The order of the low levels of Li₂H⁵⁺ (isosceles triangle with apex angle 45°, R = 1 bohr)

Two electrons move in the continuum around fixed nuclei: Li(1) and Li(2) are each a distance R from H, at an angle of 45°, where R = 1. In atomic units Ĥ = h₁ + h₂ + 1/r₁₂, with h = −∇²/2 − 3/r_Li(1) − 1/r_H − 3/r_Li(2). Energies omit the nuclear repulsion, 9/0.7654 + 2·3/1 ≈ 17.759. The point group is C2v, with Li(1) at (0, 0.38, −0.13), H at (0, 0, 0.79) and Li(2) at (0, −0.38, −0.13). Levels are numbered 1¹A₁, 2¹A₁, … in each sector. How much of their order can be proved?

Bounds are rounded outwards (lower ones down, upper ones up). Gaps come from the printed numbers.

The states of h below −1.84 are counted by the eigenvalues above 1 of its Birman–Schwinger kernel. Expanding that in 1518 Sturmians, with a bound on the rest, shows that eigenvalue number 15 is at most 0.94, so there are only 14: 7×a₁ + 3×b₂ + 3×b₁ + a₂. Gaussian orbitals |i⟩ approximate those, and 4×a₁ + 2×b₂ + a₂ + 2×b₁ more allow for correlation. Bounds on their residuals prove h ≥ Σ eᵢ|i⟩⟨i| − 1.84(1 − P), where P projects on all 23. These are the main ones used below, with their radius about the centre of charge, their mean inverse distance from each kind of centre (which shows where they sit) and their e:

orbital | √⟨r²⟩ | ⟨1/r_Li(1)⟩ | ⟨1/r_H⟩ | e
1a₁ | 0.561 | 2.37 | 1.08 | −10.368
1b₂ | 0.733 | 2.24 | 0.95 | −7.101
2a₁ | 0.998 | 1.14 | 1.66 | −5.125
1b₁ | 1.05 | 1.14 | 0.88 | −4.587
3a₁ | 1.5 | 0.95 | 0.69 | −3.822
2b₂ | 1.7 | 0.84 | 0.76 | −2.948
4a₁ | 1.5 | 0.89 | 0.84 | −2.934

Without repulsion a configuration has its bare energy, the sum of its e. A state with an electron outside P is only known to lie above −10.368 − 1.84 = −12.208, a ceiling on every bound from these orbitals. Bazley's projection restores part of the repulsion: by Cauchy–Schwarz, 1/r₁₂ is at least the operator that is (Q r₁₂ Q)⁻¹ on a set Q of configurations and 0 elsewhere, so that replacement lowers every level. Here Q holds all 529 products, and the true Ĥ in the same space gives upper bounds (16 s). Each gap is relative to the level's distance below the one-electron ion at −10.366.

level | leading configuration (uncertified) | its bare energy | lower | upper | gap
1¹A₁ | (1a₁)² 98% | −10.368 − 10.368 = −20.736 | −19.088 | −18.980 | 1.3%
1³B₂ | 1a₁ 1b₂ over 99% | −10.368 − 7.101 = −17.469 | −16.367 | −16.342 | 0.42%
1¹B₂ | 1a₁ 1b₂ 97% | −10.368 − 7.101 = −17.469 | −15.696 | −15.519 | 3.4%
1³A₁ | 1a₁ 2a₁ 99% | −10.368 − 5.125 = −15.493 | −14.537 | −14.516 | 0.51%
2¹A₁ | 1a₁ 2a₁ 97% | −10.368 − 5.125 = −15.493 | −14.366 | −14.307 | 1.5%
1³B₁ | 1a₁ 1b₁ 99% | −10.368 − 4.587 = −14.955 | −14.001 | −13.981 | 0.55%
1¹B₁ | 1a₁ 1b₁ 97% | −10.368 − 4.587 = −14.955 | −13.851 | −13.794 | 1.7%
2³A₁ | 1a₁ 3a₁ 98% | −10.368 − 3.822 = −14.190 | −13.427 | −13.413 | 0.46%
3¹A₁ | 1a₁ 3a₁ 95% | −10.368 − 3.822 = −14.190 | −13.327 | −13.282 | 1.5%
4¹A₁ | (1b₂)² 76% | −7.101 − 7.101 = −14.202 | −12.895 | −12.797 | 4.0%
2³B₂ | 1a₁ 2b₂ 97% | −10.368 − 2.948 = −13.316 | −12.670 | −12.629 | 1.8%
2¹B₂ | 1a₁ 2b₂ 97% | −10.368 − 2.948 = −13.316 | −12.625 | −12.548 | 3.5%
3³A₁ | 1a₁ 4a₁ 98% | −10.368 − 2.934 = −13.302 | −12.570 | −12.508 | 2.9%

The same calculation puts every other level at −12.504 or above, so exactly 7·1 + 6·3 = 25 states lie lower, counting each level's spin and spatial degeneracy. The proved order is 1¹A₁ < 1³B₂ < 1¹B₂ < 1³A₁ < 2¹A₁ < 1³B₁ < 1¹B₁ < 2³A₁ < 3¹A₁ < 4¹A₁ < 2³B₂ < {2¹B₂, 3³A₁}, with overlapping enclosures in braces.

Separate Temple–Lehmann bounds with correlated Gaussians narrow 1¹A₁ to [−18.98693811, −18.98693053], 1³B₂ to [−16.3436506, −16.3436361] and 1¹B₂ to [−15.5355894, −15.5355576].

Where one configuration makes up at least half of both a triplet and a singlet of the same symmetry, the best of these enclosures test Hund's rule. The means are those of the pure configuration in each spin:

configuration | levels | ⟨r₁₂⟩ | ⟨1/r₁₂⟩ | singlet − triplet | lower level
1a₁ 1b₂ | 1³B₂, 1¹B₂ | 0.999, 0.656 | 1.14, 2.08 | [0.8080467, 0.8080930] | triplet
1a₁ 2a₁ | 1³A₁, 2¹A₁ | 1.16, 1.02 | 1.00, 1.27 | [0.150, 0.230] | triplet
1a₁ 1b₁ | 1³B₁, 1¹B₁ | 1.16, 1.04 | 1.00, 1.25 | [0.130, 0.207] | triplet
1a₁ 3a₁ | 2³A₁, 3¹A₁ | 1.45, 1.42 | 0.801, 0.971 | [0.086, 0.145] | triplet
1a₁ 2b₂ | 2³B₂, 2¹B₂ | 1.70, 1.69 | 0.704, 0.790 | [0.004, 0.122] | triplet